When does the finite-range well √r (1 − r²) first bind in four dimensions, ℓ = 0? Pointwise and averaged bounds

Take H = −∇² − g v(r) (ħ = 1, mass ½) in the continuum in four dimensions, with v(r) = √r (1 − r²) for r < 1 and v = 0 beyond. Bound states with ℓ = 0 appear at g = g₁, g₂, …. Write the radial function at zero energy as f, and bound g₁ by iterating from f₀ = 1. Compare the start 1 − 2r/3, and the case of ℓ = 1.

Bounds are rounded outwards (lower ones down, upper ones up), and Temple's parameter ρ is rounded down. Errors and gaps come from the printed numbers.

Let h = Gf be the bounded solution of −h″ − 3h′/r = v f on r ≤ 1 with h′(1) = −2h(1), which joins on to the radial function 1/r² outside. G has a positive kernel and eigenvalues 1/gⱼ, so g₁ lies between the extremes of f/Gf for any positive f (Collatz–Wielandt). Put fₙ₊₁ = Gfₙ.

v f₀ = √r − r^(5/2)
f₁ = 4/45 − 4r^(5/2)/45 + 4r^(9/2)/117
f₀/f₁ has its minimum 1/(4/45) = 45/4 = 11.25 at r = 0, and has its maximum 1/(4/117) = 117/4 = 29.25 at r = 1.
v f₁ = 4√r/45 − 4r^(5/2)/45 − 4r³/45 + 8r⁵/65 − 4r⁷/117
f₂ = 1088/184275 − 16r^(5/2)/2025 + 16r^(9/2)/5265 + 4r⁵/1575 − 8r⁷/4095 + 4r⁹/11583
f₁/f₂ has its minimum (4/45)/(1088/184275) = 4095/272 ≈ 15.055 at r = 0, and has its maximum (4/117)/(160/81081) = 693/40 = 17.325 at r = 1. Then f₃ and f₄ are found in the same way, but not written out.

G is symmetric, so aᵢ₊ⱼ = ∫₀¹ r³ v fᵢ fⱼ dr depends only on i + j, and each aₖ/aₖ₊₁ is a Rayleigh quotient above g₁.
a₀ = 2/9 − 2/13 = 8/117 ≈ 0.06837607
a₁ = 8/405 − 8/585 − 4/315 + 8/585 − 4/1287 = 320/81081 ≈ 0.003946671, a₀/a₁ = 693/40 = 17.325
a₂ ≈ 0.00023889366, a₁/a₂ = 206739/12514 ≈ 16.52062
a₃ ≈ 0.000014569282, a₂/a₃ ≈ 16.39708
a₄ ≈ 8.8973078×10⁻⁷, a₃/a₄ ≈ 16.37493

Temple's inequality needs a number ρ ≤ g₂. Here Tr G = ∫₀¹ r v dr/2 = 4/45 ≈ 0.088889, so g₁ ≤ a₁/a₂ ≤ 16.53 gives g₂ ≥ 1/(4/45 − 1/16.53) ≥ 35.2. With ρ = 35.2, g₁ ≥ (ρaₖ₊₁ − aₖ)/(ρaₖ₊₂ − aₖ₊₁) if the numerator is positive, and k = 0 gives about 0.0705467/0.00446239. The row for fₙ gives the extremes of fₙ₋₁/fₙ, and then Temple's lower and Rayleigh's upper bound from the unrounded moments up to a₂ₙ, each pair with its relative gap.

iterate | least ratio | greatest | gap/g₁ | Temple | Rayleigh | gap/g₁
f₁ | 11.2 | 29.3 | 111% | 15.80 | 16.53 | 4.5%
f₂ | 15.0 | 17.33 | 14% | 16.355 | 16.3750 | 0.12%
f₃ | 16.07 | 16.53 | 2.8% | 16.36927 | 16.36997 | 0.0043%
f₄ | 16.308 | 16.398 | 0.55% | 16.369760 | 16.3697860 | 0.00016%

A validated node count gives 16.36977879 < g₁ < 16.36977880, and g₂ ≈ 84.58. Measured from the middle of that interval, the last step divided the least ratio's error by 4.9 and Rayleigh's by 27. Knowing g₂ ≥ 84.5 would raise Temple's bound at f₂ to 16.36961, and cut its error from 0.090% to 0.0010%.

Starting instead from f₀ = 1 − 2r/3:
v f₀ = √r − 2r^(3/2)/3 − r^(5/2) + 2r^(7/2)/3
f₁ = 188/3465 − 4r^(5/2)/45 + 8r^(7/2)/231 + 4r^(9/2)/117 − 8r^(11/2)/495
f₀/f₁ has an interior minimum just above 15.54 at r ≈ 0.44, and has its maximum (1/3)/(116/6435) = 2145/116 ≈ 18.491 at r = 1.
v f₁ = 188√r/3465 − 188r^(5/2)/3465 − 4r³/45 + 8r⁴/231 + 8r⁵/65 − 16r⁶/315 − 4r⁷/117 + 8r⁸/495
f₂ = 6781/2027025 − 752r^(5/2)/155925 + 752r^(9/2)/405405 + 4r⁵/1575 − r⁶/1386 − 8r⁷/4095 + r⁸/1575 + 4r⁹/11583 − r¹⁰/7425
f₁/f₂ has an interior minimum just above 16.18 at r ≈ 0.29, and has its maximum (116/6435)/(4409/4054050) = 73080/4409 ≈ 16.575 at r = 1.
a₀ = 2/9 − 8/33 − 10/117 + 8/45 − 8/153 = 2168/109395 ≈ 0.01981809
a₁ = 26918/22297275 ≈ 0.001207233, a₀/a₁ = 3756060/228803 ≈ 16.41613
a₂ ≈ 0.00007371730, a₁/a₂ ≈ 16.37652
So a₁/a₂ gives g₁ ≤ 16.3766, an error of 0.042% instead of 0.98%, and f₁/f₂ lies between 16.18 and 16.58, a gap of 2.4% instead of 14%.

For ℓ = 1, the radial function is r f, −h″ − 5h′/r = v f with h′(1) = −4h(1), and aᵢ₊ⱼ = ∫₀¹ r⁵ v fᵢ fⱼ dr. From f₀ = 1:
v f₀ = √r − r^(5/2)
f₁ = 2/45 − 4r^(5/2)/65 + 4r^(9/2)/153
f₀/f₁ has its minimum 1/(2/45) = 45/2 = 22.5 at r = 0, and has its maximum 1/(2/221) = 221/2 = 110.5 at r = 1.
v f₁ = 2√r/45 − 2r^(5/2)/45 − 4r³/65 + 872r⁵/9945 − 4r⁷/153
f₂ = 4084/3132675 − 8r^(5/2)/2925 + 8r^(9/2)/6885 + 4r⁵/2925 − 872r⁷/765765 + 4r⁹/17901
f₁/f₂ has its minimum (2/45)/(4084/3132675) = 69615/2042 ≈ 34.092 at r = 0, and has its maximum (2/221)/(4/21879) = 99/2 = 49.5 at r = 1.
a₀ = 2/13 − 2/17 = 8/221 ≈ 0.03619910
a₁ = 4/585 − 4/765 − 4/585 + 872/109395 − 4/1989 = 16/21879 ≈ 0.0007312948, a₀/a₁ = 99/2 = 49.5
a₂ ≈ 0.000016570243, a₁/a₂ = 148906485/3374038 ≈ 44.13302
a₃ ≈ 3.8606744×10⁻⁷, a₂/a₃ ≈ 42.92059
a₄ ≈ 9.0659065×10⁻⁹, a₃/a₄ ≈ 42.58454
Tr G² = 44/69615 ≈ 0.00063205 and g₁ ≤ a₁/a₂ ≤ 44.14 allow ρ = 91.7. Temple's quotient at f₂ is about 0.0000188321/(4.45276×10⁻⁷), so the moments give 42.29 ≤ g₁ ≤ 42.59, while f₁/f₂ lies between 34.0 and 49.5. These gaps are 0.71% and 37% of the node count's g₁ ≈ 42.44.